A one-dimensional cluster A₄B with contact forces

The real line holds four bosons A of mass 3 and one particle B of mass 5. H = Σpᵢ²/2mᵢ + Σgᵢⱼδ(xᵢ − xⱼ) over ten pairs (ħ = 1), where g(AA) = −1 and g(AB) = −2. Is A₄B stable, and where is the bottom E of its spectrum?

Decimal bounds, including those on the margin of stability, are rounded outwards (lower ones down, upper ones up). Percentages come from the printed bounds.

A pair of reduced mass μ has the cusp exp(−κ|x|), with κ = −μg: κ(AA) = 1 × 3/2 = 3/2 and κ(AB) = 2 × 15/8 = 15/4. So A₂ is bound at −½ × 3/2 × 1 = −3/4 and AB is bound at −½ × 15/4 × 2 = −15/4.

Hall–Post: the internal kinetic energy is the sum of the pairs' relative ones with weights (mᵢ + mⱼ)/17, and each weight divides that pair's energy. That gives E ≥ −6 × (3/4)/(6/17) − 4 × (15/4)/(8/17) = −357/8 = −44.6250.

Barta: E is at least the least Hψ/ψ of any positive ψ. The product ψ of the ten cusps cancels every δ, and decays in each gap at the rate a = Σκ of the pairs spanning it. With vᵢ = −∂ᵢ ln ψ/mᵢ, the three orderings up to reflection have
ordering | a | v | Hψ/ψ = −Σ½mv² | probability
AAAAB | 33/4, 27/2, 63/4, 15 | −11/4, −7/4, −3/4, 1/4, 3 | −363/32 − 147/32 − 27/32 − 3/32 − 45/2 = −315/8 | 33/128
AAABA | 33/4, 27/2, 63/4, 33/4 | −11/4, −7/4, −3/4, 3/2, 11/4 | −363/32 − 147/32 − 27/32 − 45/8 − 363/32 = −135/4 | 15/32
AABAA | 33/4, 27/2, 27/2, 33/4 | −11/4, −7/4, 0, 7/4, 11/4 | −363/32 − 147/32 − 147/32 − 363/32 = −255/8 | 35/128
The least value, in AAAAB, proves E ≥ −315/8 = −39.3750. The probabilities go as 1/Πa, halved for AABAA with no separate mirror image, and averaging gives E ≤ −555/16 = −34.6875.

The v need not be a gradient. Squaring ∂ᵢ + mᵢvᵢ proves E ≥ −max Σ½mv² whenever the separation speeds of two neighbours, before and after their exchange, add up to at least −2g: 2 for AA and 4 for AB. The optimum rounds to this, with v reversed and negated in mirror images.
ordering | v | Σ½mv²
AAAAB | −2.66, −1.66, −0.66, 0.34, 2.77 | 34.75585
AAABA | −2.75, −1.75, −0.75, 1.39, 2.96 | 34.7539
AABAA | −2.86, −1.86, 0, 1.86, 2.86 | 34.9176
In AAABA, for instance, AA has 2 × 1 = 2, AB has 2.14 + 1.86 = 4 with AABAA and BA has 1.57 + 2.43 = 4 with AAAAB. Hence E ≥ −34.9176.

For an upper bound, let the rate in a gap depend freely on the two groups that it separates: a = 8.4 for A–A₃B, 14.3 for B–A₄, 13.6 for A₂–A₂B and 15.6 for AB–A₃.
ordering | probability | v | Σ½mv² | contacts Σga
AAAAB | 0.2718 | −2.8, −26/15, −2/3, 13/30, 2.86 | 37.66 | −8.4 − 13.6 − 15.6 − 28.6 = −66.2
AAABA | 0.4628 | −2.8, −26/15, −2/3, 1.44, 2.8 | 33.88 | −8.4 − 13.6 − 31.2 − 16.8 = −70
AABAA | 0.2654 | −2.8, −26/15, 0, 26/15, 2.8 | 32.53 | −8.4 − 27.2 − 27.2 − 8.4 = −71.2
The unrounded entries give E ≤ −34.7355, and sums of 3, 8 and 24 such functions, with identical particles told apart and then symmetrized, give −34.7528, −34.7579 and −34.7593 (2.3 s).

Against E ≤ −34.7593, relative gaps are 28% for Hall–Post, 13% for Barta and 0.11% for the unrounded v, whose bound is −34.7960 (10 ms). Uncertified, the optimum's multipliers (and the trial state) give probability 0.455 (0.460) to AAABA, 0.291 (0.279) to AAAAB and 0.254 (0.261) to AABAA, while ⟨δ⟩ is 4.12 (4.14) for AA and 5.61 (5.58) for AB.

The same bound on the fragments gives thresholds of at least −20.4025 for A + A₃B, at least −11.0531 for A₂ + A₂B, −15/2 for B + A₄ and −27/4 for AB + A₃. So A₄B is stable, by at least 14.3568, or about 41% of |E|.